BH⁵⁺ at a bond length of 1.5, lowest δ state: a lower bound from the local energy, built term by term

An electron moves around two fixed nuclei on the z axis: A, of charge 5, at z = −0.75, and B, of charge 1, at z = 0.75. The boron nucleus is A, not B. The electron's distances are a from A and b from B. E is the lowest level with angular momentum 2 about the z axis. In atomic units, without the constant Coulomb energy between A and B,
  H = −∇²/2 + V, with V = −5/a − 1/b.
A large variational calculation gives E ≈ −1.83883 (computed), and the continuum for this symmetry starts at 0. The task is to prove a lower bound without a basis set.

Use the prolate spheroidal coordinates λ = 2(a + b)/3 and μ = 2(a − b)/3, and let p = λ² − μ², so that λ ≥ 1, −1 ≤ μ ≤ 1 and V = 16μ/(3p) − 8λ/p. The lowest state is unique and has no nodes beyond those that its symmetry forces, so it is χ times a function of λ and μ, where χ = (x + iy)². As ∇²χ = 0, ∇²(χf) = χΔf, where Δf = ∇²f + 2∇χ·∇f/χ. Then
  |∇λ|² = 16(λ² − 1)/(9p), |∇μ|² = 16(1 − μ²)/(9p), ∇λ·∇μ = 0, Δλ = 32λ/(3p), Δμ = −32μ/(3p).

The local energy of φ = χ exp(−S) is
  W = Hφ/φ = V + ΔS/2 − |∇S|²/2.
For any state ψ of this form, integration by parts gives ⟨ψ|H − W|ψ⟩ = ∫|∇ψ − ψ∇φ/φ|²/2 ≥ 0, so E ≥ inf W (Barta's inequality). Here S must be finite inside the region. It may have cusps, but no kink across a surface, which would add a delta function to W. W is concave in the coefficients of S, so optimizing them is a convex problem with one constraint for each configuration, and only a few constraints are active. Adding a multiple of f to S changes W at the rate Δf/2 − ∇S·∇f. It can raise the best bound by at most its coefficient times the sum of these rates, weighted by the active constraints' Lagrange multipliers. Limits are for ε → 0⁺. Where W diverges, the constraint is that its leading coefficient is not negative, and the rates are those of that coefficient. The rates use the printed coefficients. Multipliers and optimized values are only computed. The multipliers add up to 1, apart from those where W diverges, and negligible ones are left out. “Proved” means that W ≥ the bound, with its denominators cleared, was verified rigorously for all configurations by Bernstein subdivision. Proved bounds are rounded down, and the gaps and their percentages come from the bounds and E as printed.

Start with S = αλ + βμ, for which
  W = −8α²(λ² − 1)/(9p) − 8β²(1 − μ²)/(9p) + 8(2α − 3)λ/(3p) + 16(1 − β)μ/(3p).
With β = 1 and α = 1.5, E ≥ −2 is proved, which leaves a gap of 0.16 to the computed E.
At the optimum, the active constraints are:
  (1) λ = 6, μ = 1 (on the axis, 3.8 from B): W = −8α²/9 + 32α/35 − 16β/105 − 128/105, multiplier 1
  (2) λ = 1, μ = ε − 1 (at A): εW → 8α/3 + 8β/3 − 20/3, multiplier 0.36
  (3) λ = 1 + ε, μ = 1 (at B): εW → 8α/3 − 8β/3 − 4/3, multiplier 0.3
Constraint (1) lies on μ = 1, where
  W = −8α²/9 + 16(1 − β)/(3(λ² − 1)) + 8(2α − 3)λ/(3(λ² − 1)).

Each new term comes from a scan of simple ones, with constants sized from the variational wave function. Every candidate in turn is added, with all the coefficients roughly optimized, and one is picked by how much of the gap it closes, with a penalty for a long Δf. The other candidates shown are sampled afterwards, favouring those that gain, but leaving out any that beat it or nearly tie. Pairs of the candidates shown are tried too, though some may be skipped. A pair is kept only if it looks clearly better than those tried that include the term picked and have no tiny coefficient. The search also tries dropping a term that it added earlier, or changing any constant in it. These tries are reported only when they are adopted.

Round 1. About 19 candidates are tried for a term γf, including these:
  f = μ², Δf = 32(1 − 7μ²)/(9p).
  f = λμ², Δf = 32(λ − 4λμ²)/(9p).
  f = μ/λ, Δf = −32(μ/λ³ + 5μ/λ)/(9p).
  f = 1/λ², Δf = −32(1/λ⁴ + 1/λ²)/(3p).
  f = ln(10 + λ − μ), Δf = (96(λ + μ)/(10 + λ − μ) + 16(μ² − λ²)/(10 + λ − μ)²)/(9p).
  f = ln(4 − μ), Δf = (96μ/(4 − μ) − 16(1 − μ²)/(4 − μ)²)/(9p).
With all the coefficients optimized again:
  f | rates at (1), (2), (3) | weighted sum | best γ | bound
  μ² | −0.30, −5.3, −5.3 | −3.8 | −0.080 | −1.855
  λμ² | −3.6, −2.7, −2.7 | −5.4 | −0.073 | −1.890
  μ/λ | 0.032, 5.3, −5.3 | 0.35 | no gain (meaning under about 1% of what is left to gain)
  1/λ² | 0.020, −5.3, −5.3 | −3.5 | no gain
  ln(10 + λ − μ) | −0.11, 0, 0.53 | 0.049 | no gain
  ln(4 − μ) | 0.051, −0.53, 0.89 | 0.13 | 2.2 | −1.849
Keep ln(4 − μ), so that S = αλ + βμ + γ ln(4 − μ).
With γ = 2.2, β = 1.5857 and α = 1.4, E ≥ −1.8495 is proved, which leaves a gap of 0.011.
At the optimum, the active constraints are:
  (1) λ = 2.54, μ = −0.44 (1.6 from A): multiplier 0.83
  (2) λ = 2.53, μ = 0.49 (1.5 from B): multiplier 0.17

Round 2. About 16 candidates are tried for a term δf, including these:
  f = λ², Δf = 32(7λ² − 1)/(9p). It makes ε²W → −32δ²/9 at λ = 1/ε + 1, μ = 0, so δ = 0.
  f = ln(λ² + μ²), Δf = 32(2 + 5λ² + 5μ²)/(9(λ² + μ²)²).
  f = λ/(3 + λ), Δf = (96λ/(3 + λ) + 32(1 − 4λ²)/(3 + λ)² + 32(λ³ − λ)/(3 + λ)³)/(9p).
  f = μ/λ.
  f = 1/λ².
  f = λμ².
  f = μ⁵, Δf = 160(2μ³ − 5μ⁵)/(9p).
With all the coefficients optimized again:
  f | rates at (1), (2) | weighted sum | best δ | bound
  ln(λ² + μ²) | −0.21, −0.27 | −0.22 | −0.028 | −1.8434
  λ/(3 + λ) | −0.028, −0.027 | −0.028 | −0.36 | −1.8396
  μ/λ | 0.0075, −0.20 | −0.028 | −0.030 | −1.8486
  1/λ² | 0.11, 0.11 | 0.11 | 0.023 | −1.8467
  λμ² | 0.30, −1.0 | 0.079 | no gain
  μ⁵ | −0.17, 0.075 | −0.13 | no gain
Keep λ/(3 + λ), so that S = αλ + βμ + γ ln(4 − μ) + δλ/(3 + λ).
With δ = −0.357, γ = 2.19, β = 1.583 and α = 1.4323, E ≥ −1.83967 is proved, which leaves a gap of 0.00084.
At the optimum, the active constraints are:
  (1) λ = 2.22, μ = −0.44 (1.3 from A): multiplier 0.66
  (2) λ = 6.3, μ = −0.4 (4.4 from A): multiplier 0.2
  (3) λ = 2.2, μ = 0.5 (1.3 from B): multiplier 0.13
  (4) λ = 6, μ = 0.5 (4.1 from B): multiplier 0.01

Round 3. About 13 candidates are tried for a term ηf, including these:
  f = μ².
  f = μ⁴/λ², Δf = 32(2μ²/λ² − μ⁴/λ⁴ − 7μ⁴/λ²)/(3p).
  f = λμ².
  f = 1/λ².
  f = λ/(1 + λ), Δf = 32(1 + 2λ)/(9(1 + λ)²(λ² − μ²)).
  f = λμ, Δf = 0.
One more from the sample is left out, because its weighted sum of rates is unreliable.
With all the coefficients optimized again:
  f | rates at (1), (2), (3), (4) | weighted sum | best η | bound
  μ² | 0.16, 0.027, −0.57, −0.073 | 0.036 | 0.0053 | −1.83954
  μ⁴/λ² | 0.064, 0.0012, 0.0075, 0.0012 | 0.043 | 0.0017 | −1.83957
  λμ² | 0.43, −0.087, −1.1, −0.83 | 0.12 | no gain
  1/λ² | 0.10, 0.016, 0.099, 0.019 | 0.082 | 0.0047 | −1.83926
  λ/(1 + λ) | −0.0012, −0.035, 0.0020, −0.037 | −0.0079 | −0.097 | −1.83906
  λμ | 0.172, 0.730, −1.65, −1.45 | 0.031 | no gain
Keep λ/(1 + λ), so that S = αλ + βμ + γ ln(4 − μ) + δλ/(3 + λ) + ηλ/(1 + λ).
With η = −0.1, δ = −0.247, γ = 2.19, β = 1.58306 and α = 1.429, E ≥ −1.83907 is proved, which leaves a gap of 0.00024.

In all, S = 1.429λ + 1.58306μ + 2.19 ln(4 − μ) − 0.247λ/(3 + λ) − 0.1λ/(1 + λ)
gives E ≥ −1.83907. The gap is 0.15% of the first one, and 0.013% of the binding energy. Optimized, all the terms give −1.83906, and leaving out one that was added earlier would give:
  without ln(4 − μ): −2.000
  without λ/(3 + λ): −1.8410